Closed-form bounds for a C₂₂H₁₆ hydrocarbon with four hexagons in the Hubbard model

The molecule is C₂₂H₁₆, with the SMILES C=CC1=CC2=CC=CC3=CC=CC(=C32)C1=CC1=CC=CC=C1. Its 22 carbons, numbered in that order, have one π orbital each, and the 25 bonds are 1–2–…–14, 15–16–…–22, 3–15, 5–14, 9–14, 13–15 and 17–22. The Hamiltonian is H = −t Σ hᵢⱼ + U Σ nᵢ↑nᵢ↓, where hᵢⱼ = Σσ (c†ᵢσ cⱼσ + h.c.) hops along a bond. Here t = 1 and U = 2, so energies are in units of t.

We bracket E₀, the lowest energy of this finite lattice model with 22 π electrons, from the bond graph and its spectrum. Working figures are rounded, while bounds come from interval arithmetic.

Bounds are rounded outwards (lower ones down, upper ones up), and working figures to the nearest. Gaps and percentages come from the printed bounds.

The graph is bipartite, with the 11 atoms 1, 3, 5, 7, 9, 11, 13, 16, 18, 20 and 22 on one sublattice and 11 on the other, so by Lieb's theorem the ground state has spin 0. Its adjacency matrix A has no zero eigenvalues, and the eigenvalues are ±x, where y = x² solves y¹¹ − 25y¹⁰ + 265y⁹ − … − 36 = 0. So x = 2.5173, 2.1553, 1.9334, 1.7528, 1.3635, 1.3300, 1 (three times), 0.7191 and 0.2502. Dropping the repulsion gives E₀ ≥ −2Σx ≥ −30.044.

At half filling the repulsion equals Σ(nᵢ − 1)². Give each atom all of its repulsion and half of each hop. Its d neighbours act as one orbital with hopping √d/2, so that star's lowest energy is 0.5 − √(0.25 + d). With one of degree 1, 14 of degree 2 and seven of degree 3, E₀ ≥ −0.6181 − 14×1.0000 − 7×1.3028 = −23.7377.

Langer and Mattis's bound splits H − 11 by spin, into two copies of Tσ + 0.5Σsᵢ(nᵢσ − ½), where Tσ is one spin's hopping and sᵢ = 2nᵢ,−σ − 1 = ±1 is conserved. With s the diagonal matrix of those signs, each is at least −½tr√(A² + 0.25 − 0.5(As + sA)). Changing sign on one sublattice reverses only the last term, so by concavity it can be dropped:
E₀ ≥ 11 − tr√(A² + 0.25) ≈ 11 − 2(2.5665 + 2.2125 + 1.9970 + 1.8227 + 1.4523 + 1.4209 + 3×1.1180 + 0.8758 + 0.5591) = −21.5216, and the certified bound is E₀ ≥ −21.522.

Counting closed walks avoids the eigenvalues. From tr A² = 50, Jensen's inequality gives E₀ ≥ 11 − 22√(25/11 + 0.25) ≥ −23.943. The graph has 25 bonds, 35 two-bond paths, 50 three-bond paths, seven three-armed stars and four 6-cycles, so tr A⁴ = 2×25 + 4×35 = 190 and tr A⁶ = 2×25 + 12×35 + 6×50 + 12×7 + 12×4 = 902. The Gauss rule with these moments of y = x² has nodes at the roots of 70y² − 431y + 375, 1.0487 and 5.1085, with weights 15.3669 and 6.6331. It can only overestimate √(y + 0.25), whose fourth derivative is negative, so E₀ ≥ −21.867, which recovers 86% of the 2.421 that Jensen lost.

For upper bounds, let the two spins fill the negative levels of −A with opposite staggered potentials ±Δ. At Δ = 0.2, with ω = √(x² + Δ²), each eigenvalue ±x contributes −x²/ω to the hopping energy and Δ/ω to the total staggered moment.

x | eigenvalues | ω | x²/ω | Δ/ω
2.5173 | 2 | 2.525 | 2.510 | 0.079
2.1553 | 2 | 2.165 | 2.146 | 0.092
1.9334 | 2 | 1.944 | 1.923 | 0.103
1.7528 | 2 | 1.764 | 1.742 | 0.113
1.3635 | 2 | 1.378 | 1.349 | 0.145
1.3300 | 2 | 1.345 | 1.315 | 0.149
1.0000 | 6 | 1.020 | 0.980 | 0.196
0.7191 | 2 | 0.746 | 0.693 | 0.268
0.2502 | 2 | 0.320 | 0.196 | 0.625

The hopping energy is −29.628, and the moment per atom is m = 0.1965. Each atom's double occupancy is (1 − mᵢ²)/4, and uneven moments only lower the total, so this spin-density wave's repulsion is at most 11(1 − m²) ≈ 10.575, and E₀ ≤ −19.053. A self-consistent unrestricted determinant reaches −19.093, with |n↑ − n↓| = 0.43 (1), 0.41 (16), 0.34 (4), 0.28 (2), 0.27 (6, 8), 0.24 (10), 0.23 (3, 12), 0.22 (15), 0.18 (7), 0.17 (18, 22), 0.16 (5, 11, 20), 0.15 (13) and 0.12 (9, 14, 17, 19, 21) on the atoms in brackets.

The free determinant Φ can also be mixed with Σ(nᵢ↑ − ½)(nᵢ↓ − ½)Φ. Φ's bond orders pᵢⱼ = (sign A)ᵢⱼ are 0.896 (1–2), 0.428 (2–3), 0.713 (3–4), 0.443 (3–15), 0.500 (4–5), 0.610 (5–6), 0.512 (5–14), 0.641 (6–7), 0.697 (7–8), 0.550 (8–9), 0.553 (9–10), 0.528 (9–14), 0.703 (10–11), 0.635 (11–12), 0.632 (12–13), 0.536 (13–14), 0.425 (13–15), 0.702 (15–16), 0.468 (16–17), 0.587 (17–18), 0.685 (18–19) and 0.653 (19–20) up to symmetry. Before rounding, they have Σp⁴ = 4.021 over all pairs and Σp³ = 5.957 over bonds. By Wick's theorem the new state has norm² v = (22 + 2×4.021)/16 = 1.878, and lies (30.043 + 2×5.957)/(4v) = 5.585 above Φ. This two-state mixture has about −19.043 + 2.7925 − √(2.7925² + 4v), and gives E₀ ≤ −20.163.

With the two-state mixture, −21.522 ≤ E₀ ≤ −20.163, a gap of 6.7% of that state's binding energy from separate atoms. Redoing the closed-form constructions at other U, with Δ retuned (to 0, the free determinant, for U ≤ 1), gives:

U | E₀ ≥ | ≤ spin-density wave | ≤ two-state mixture | gap to the best of these
0.5 | −27.475 | −27.293 | −27.376 | 0.36%
1 | −25.233 | −24.543 | −24.861 | 1.5%
4 | −16.279 | −11.494 | −11.401 | 42%
8 | −10.537 | −6.107 | 5.438 | 73%
16 | −5.925 | −3.106 | 38.649 | 91%